Cutting planes from counting electrons and coupling spins: 6 electrons in 6 orbitals of the triplet [CH2]C=C=C=N[O] with its C4–N bond stretched to 2.95 Å

The triplet C₄H₃NO (SMILES [CH2]C=C=C=N[O], with its heavy atoms numbered from the left), with its C4–N bond stretched from 1.22 to 2.95 Å. Bond lengths in Å: C3–C4 1.26; N–O 1.21. We keep 6 electrons in 6 localized ROHF/6-31G* orbitals of the triplet, and freeze the other 36. Filled in the mean field: 1 = σ(C3–C4), 2 = π(C3–C4). Half filled: 3 = sp(C4), 4 = π*(N–O). Empty: 5 = π*(C3–C4), 6 = σ*(C3–C4).

H = Σ h_pq E_pq + ½ Σ (pq|rs)(E_pq E_rs − δ_qr E_ps), where E_pq = a_p†a_q + b_p†b_q, and a and b annihilate up and down electrons. Our bounds are for this finite model, defined by these rounded integrals, with h_pq = h_qp, (pq|rs) = (qp|rs) = (rs|pq) and all others zero. Repulsion integrals under 2 were replaced by their mean field. All energies are in millihartree.
h11 = −3264, h22 = −2378, h33 = −2469, h44 = −1202, h55 = −2075, h66 = −1806, h13 = 107, h16 = 108, h24 = 10, h25 = 124, h36 = 63, h45 = 11
(11|11) = 713, (11|22) = 523, (11|33) = 478, (11|44) = 143, (11|55) = 518, (11|66) = 684, (22|22) = 467, (22|33) = 411, (22|44) = 139, (22|55) = 472, (22|66) = 522, (33|33) = 641, (33|44) = 191, (33|55) = 448, (33|66) = 499, (44|44) = 609, (44|55) = 143, (44|66) = 147, (55|55) = 502, (55|66) = 540, (66|66) = 705
(12|12) = 80, (13|13) = 56, (15|15) = 33, (16|16) = 124, (23|23) = 23, (25|25) = 132, (26|26) = 32, (35|35) = 41, (36|36) = 47, (56|56) = 46
(11|13) = −85, (11|16) = −20, (11|24) = −5, (11|25) = −10, (11|36) = −36, (11|45) = −3, (22|13) = −37, (22|16) = −3, (22|24) = −4, (22|25) = 7, (22|36) = −27, (22|45) = −3, (33|13) = 44, (33|16) = −62, (33|25) = −111, (33|36) = 59, (44|13) = 14, (44|16) = −9, (44|24) = 5, (44|25) = −22, (44|36) = 17, (44|45) = 8, (55|13) = −25, (55|16) = −3, (55|24) = −4, (55|25) = 3, (55|36) = −21, (55|45) = −3, (66|13) = −74, (66|16) = −9, (66|24) = −5, (66|36) = −31, (66|45) = −3
(12|15) = −9, (12|23) = 6, (12|26) = −2, (12|35) = −35, (12|56) = 55, (13|16) = −32, (13|25) = −48, (13|36) = 28, (15|23) = −20, (15|26) = 30, (15|35) = 16, (15|56) = −3, (16|25) = 96, (16|36) = −44, (23|26) = −13, (23|35) = −24, (25|36) = −46, (25|45) = −2, (26|35) = 4, (35|56) = −21

How far can a lower bound on the energy E of the lowest triplet be raised by linear inequalities that can be derived by hand, with no new matrix conditions? The variational 2-RDM (two-electron reduced density matrix) lower bound, or bootstrap, is a semidefinite program. Its unknowns are the one- and two-body moments (expectation values), and it minimizes ⟨H⟩ under conditions that the true state meets. The moments that it finds, the minimizer, need not be those of any state. They can be taken real, and averaged over spin rotations and the changes of orbitals' signs that leave H unchanged. For an open shell, averaging over rotations makes the program smaller but the bound weaker. We start with the sum rules ⟨N⟩ = 6, ⟨E_pq N⟩ = 6⟨E_pq⟩ and ⟨S²⟩ = 2, and with ⟨O†O⟩ ≥ 0 for every O that removes two electrons (the P condition), adds two (Q) or moves one (G). At each step we try several further conditions, and keep the cheapest that gains at least two thirds as much as the best.

For orbital 1, say, n1 = E11, m1 = 2 − n1, q1 = n1 − 1, S1 is its spin, and z1, s1 and d1 project on zero, single and double occupation. A configuration lists the number of electrons in each orbital. The upper bound comes from a trial state, here the lowest triplet eigenvector, at −9437.176. Its main configurations, with their weights rounded down, are 221100 95.7%, 201120 2.2%, 211110 0.84%, 111111 0.51%, 112110 0.25%, 021102 0.14%. Numbers are computed in floating point unless they are called proved. Proved bounds are rounded outwards. Unproved energies and gains can be off by 1 in their last digit, as we round them so that they add up. Working uses the printed numbers, an expectation value given without working uses the unrounded moments, and a 0 may be a small number rounded.

Step 1. P, Q and G give −9447.195, which leaves a gap of 10.019. We show a few of the moments, rounded, in units of 10⁻⁴. We mostly pick ones that differ a lot from the trial state's, or that a test below depends on.
moment | meaning | trial state | minimizer
d5 | π*(C3–C4) doubly occupied | 230 | 324
q3 | excess electrons in sp(C4) | 15 | 410
s3 | sp(C4) singly occupied | 9956 | 9576
S2·S4 | spin correlation of π(C3–C4) and π*(N–O) | 11 | 230
S3·S5 | spin correlation of sp(C4) and π*(C3–C4) | −39 | −140
E52 | an electron from π(C3–C4) to π*(C3–C4) | −36 | 45
E61² | a pair from σ(C3–C4) to σ*(C3–C4) | −782 | −1204
Against the trial state, the minimizer changes the terms of H that move no electrons by +13.12. Among the others, it saves most on moving an electron from π(C3–C4) to π*(C3–C4) (−5.79), then a pair from σ(C3–C4) to σ*(C3–C4) (−5.24), then two electrons from σ(C3–C4) and π(C3–C4) to π*(C3–C4) and σ*(C3–C4) (−3.06).

To find the numbered tests, we scan thousands of simple inequalities at the minimizer, and pick a few that it breaks, favouring short ones with a large estimated gain.

(1) W = 2 S3·S5 − S4·S5 vanishes unless π*(C3–C4) has an unpaired electron. If only orbital 3 has one too, W ≥ −3/2, and if only 4 has, W ≥ −¼. If both have, W is ¼ in the quartet and −¼ ± ½√7 in the doublets. So, rounding down, W ≥ −(13/8) s5.
⟨(13/8) s5 + 2 S3·S5 − S4·S5⟩ = (13/8)(46) + 2(−140) − 84 ≈ −289, which is impossible. The trial state gives 181. Mixing in 289/470 ≈ 61% of the trial state would repair it, so alone it can close at most that much of the gap.

(2) The spin of sp(C4) can couple to π*(C3–C4) only while that holds one electron, and S3·S5 is −¾ in a singlet and ¼ in a triplet. So S3·S5 ≥ −¾ s5.
⟨¾ s5 + S3·S5⟩ = ¾(46) + (−140) = −105.5, which is impossible. The trial state gives 90. So alone it can close at most 105.5/195.5 ≈ 54% of the gap.

(3) An odd number of electrons in sp(C4) leaves a net spin. With Y = q3 and T = S3 + 2 S5 + 2 S6, Y + 2Tz is odd, so its square is at least 1, and averaging over rotations gives 3Y² + 4T² ≥ 3.
⟨Y²⟩ = ⟨1 − s3⟩ = 10000 − 9576 = 424
⟨T²⟩ = ⟨¾ s3 + 3 s5 + 3 s6 + 4 S3·S5 + 4 S3·S6 + 8 S5·S6⟩ = ¾(9576) + 3(46) + 3(52) + 4(−140) + 4(−49) + 8(−31) = 6472
⟨3Y² + 4T² − 3⟩ = 3(424) + 4(6472) − 30000 = −2840, which is impossible. The trial state gives 1392. So alone it can close at most 2840/4232 ≈ 67% of the gap.

A triangle inequality says that the probabilities of an occupation pattern on three spin orbitals and of its opposite have a nonnegative sum.
A condition's cost is its number of Lagrange multipliers: one for an equation or inequality, and r(r + 1)/2 for each spin block with r rows, which makes 2034 for P, Q and G. Its gain is the rise in the bound when we add it and solve again.
condition | cost | gain
(1) alone | 1 | 0.166
(2) alone | 1 | 0.270
(3) alone | 1 | 0.806
(1), (2) and (3) | 3 | 0.806
(2) for every choice of orbitals | 30 | 0.493
(3) for every choice of orbitals | 60 | 0.885
(1) for every choice of orbitals | 120 | 0.572
all triangle inequalities | 440 | 1.190
We keep (3) alone, and the gap falls to 9.213.

Step 2.
moment | meaning | trial state | minimizer
q3 | excess electrons in sp(C4) | 15 | 368
z1 | σ(C3–C4) empty | 20 | 58
m2n5 | holes in π(C3–C4) times electrons in π*(C3–C4) | 1078 | 1333
q4n5 | excess electrons in π*(N–O) times electrons in π*(C3–C4) | 0 | 76
E61² | a pair from σ(C3–C4) to σ*(C3–C4) | −782 | −1183

(4) X = m2 − n5, or 2 less the electrons in π(C3–C4) and π*(C3–C4), takes integer values, so X² ≥ X.
⟨X⟩ = ⟨m2 − n5⟩ = 1050 − 694 = 356
⟨X²⟩ = ⟨m2 + n5 + 2 z2 + 2 d5 − 2 m2n5⟩ = 1050 + 694 + 2(293) + 2(292) − 2(1333) = 248
⟨½X(X − 1)⟩ = ½(248) − ½(356) = −54, which is impossible. The trial state gives 14.4. So alone it can close at most 54/68.4 ≈ 79% of the gap.

(5) An orbital that is empty or doubly occupied acts as a spin ½ (Anderson's pseudospin), which adding a pair flips. W = ¼[(n4 − 1)(n5 − 1) − (E45² + E54²)] is a product of the pseudospins of π*(N–O) and π*(C3–C4). It is ¼ or −¾ if neither is singly occupied, and otherwise 0. So W ≤ ¼(1 − s4).
⟨¼(1 − s4) − W⟩ = ⟨¼ + ¼ q4 − ¼ s4 − ¼ q4n5 + ½ E54²⟩ = 2500 + ¼(−9) − ¼(9990) − ¼(76) + ½(−2) = −19.75, which is impossible. The trial state gives 0.

(6) The spin of σ(C3–C4) can't pair fully with π(C3–C4) and σ*(C3–C4) at once. They have spin j ≤ 1, and its product with a spin ½ is at least −(j + 1)/2. So S1·(S2 + S6) ≥ −s1.
⟨s1 + S1·S2 + S1·S6⟩ = 37 + (−53) + (−22) = −38, which is impossible. The trial state gives 17.7. So alone it can close at most 38/55.7 ≈ 68% of the gap.

condition | cost | gain
(4) alone | 1 | 0.163
(5) alone | 1 | 0.090
(6) alone | 1 | 0.220
(4), (5) and (6) | 3 | 0.468
(4) for every choice of orbitals | 15 | 0.163
(5) for every choice of orbitals | 30 | 0.091
(6) for every choice of orbitals | 60 | 0.223
(1) for every choice of orbitals | 120 | 0.161
all triangle inequalities | 440 | 0.613
We keep (4), (5) and (6), and the gap falls to 8.745.

Step 3.
moment | meaning | trial state | minimizer
q3 | excess electrons in sp(C4) | 15 | 284
m1n6 | holes in σ(C3–C4) times electrons in σ*(C3–C4) | 126 | 223
q4n5 | excess electrons in π*(N–O) times electrons in π*(C3–C4) | 0 | 31
S4·S5 | spin correlation of π*(N–O) and π*(C3–C4) | 20 | 99
E61² | a pair from σ(C3–C4) to σ*(C3–C4) | −782 | −1144

(7) W = ¼[(n4 − 1)(n5 − 1) + (E45² + E54²)] is a product of the pseudospins of π*(N–O) and π*(C3–C4). It is ¼ or −¾ if neither is singly occupied, and otherwise 0. So W ≤ ¼(1 − s4).
⟨¼(1 − s4) − W⟩ = ⟨¼ + ¼ q4 − ¼ s4 − ¼ q4n5 − ½ E54²⟩ = 2500 + ¼(3) − ¼(9997) − ¼(31) − ½(13) = −12.75, which is impossible. The trial state gives 0.2.

(8) While π*(N–O) holds one electron, the other orbitals have spin ½ or 3/2, to make 1 in all. Then S4·S = ½(S² + S4² − (S − S4)²) is 1 or −½. So S4·S ≤ s4.
⟨S4·S⟩ = ⟨¾ s4 + S1·S4 + S2·S4 + S3·S4 + S4·S5 + S4·S6⟩ = ¾(9997) + (−6) + 39 + 2412 + 99 + 26 ≈ 10068
⟨s4 − S4·S⟩ = 9997 − 10068 = −71, which is impossible. The trial state gives 0.

(9) An odd number of electrons in σ(C3–C4), sp(C4) and σ*(C3–C4) leaves a net spin. With Y = m1 − q3 − 2 q4 − n6 and T = S1 + S3 + S6, Y + 2Tz is odd, so 3Y² + 4T² ≥ 3.
⟨Y²⟩ = ⟨5 + m1 + n6 + 2 z1 − s3 − 4 s4 + 2 d6 − 2 m1q3 − 4 m1q4 − 2 m1n6 + 4 q3q4 + 2 q3n6 + 4 q4n6⟩ = 50000 + 155 + 142 + 2(48) − 9710 − 4(9997) + 2(44) − 2(0) − 4(−5) − 2(223) + 4(−12) + 2(−14) + 4(−7) = 253
⟨T²⟩ = ⟨¾ s1 + ¾ s3 + ¾ s6 + 2 S1·S3 + 2 S1·S6 + 2 S3·S6⟩ = ¾(58) + ¾(9710) + ¾(55) + 2(−33) + 2(−24) + 2(−21) ≈ 7211
⟨3Y² + 4T² − 3⟩ = 3(253) + 4(7211) − 30000 = −397, which is impossible. The trial state gives 193. So alone it can close at most 397/590 ≈ 67% of the gap.

condition | cost | gain
(7) alone | 1 | 0.064
(8) alone | 1 | 0.085
(9) alone | 1 | 0.135
(8) for every choice of orbitals | 6 | 0.086
(7) for every choice of orbitals | 30 | 0.078
(1) for every choice of orbitals | 120 | 0.002
all triangle inequalities | 440 | 0.212
We keep all triangle inequalities, and the gap falls to 8.533.

One more scan finds no promising inequality that differs much from the earlier tests, so we stop.

Erdahl's T1 condition is ⟨O†O + OO†⟩ ≥ 0 for any sum O of products of three annihilators. The three-body terms cancel. T2 is like T1, but for products of a creator followed by two annihilators. T2′ extends T2 by letting each of its two squares add its own single annihilators, on any of the same orbitals, to O.
These three additions cost 444, and close 15% of the gap. Leaving out each addition in turn would lose 0.236, 0.067 and 0.212. For comparison, P, Q and G would leave 1.984 with all of T1 at a cost of 2695, or 0.225 with all of T2′ at a cost of 30201. On top of all of T2′, our inequalities would add next to nothing.

For the member of the multiplet with Sz = S, which S₊ annihilates, instead of the average over rotations, P, Q and G alone would cost 5772 and leave an energy gap of 2.095.

For the conditions that we kept, the Lagrange multipliers write H as a constant plus terms with nonnegative expectation values (a sum-of-squares certificate, too long to print). Rounding them and the trial state, checking in exact arithmetic and rounding the result outwards proves −9445.710 ≤ E ≤ −9437.176.
Evaluating the certificate in the trial state shows where the remaining gap is, rounded so as to add up: 2.128 in P, 0.668 in Q, 4.797 in G, 0.609 in (3), 0.129 in (4), (5) and (6) and 0.202 in all triangle inequalities.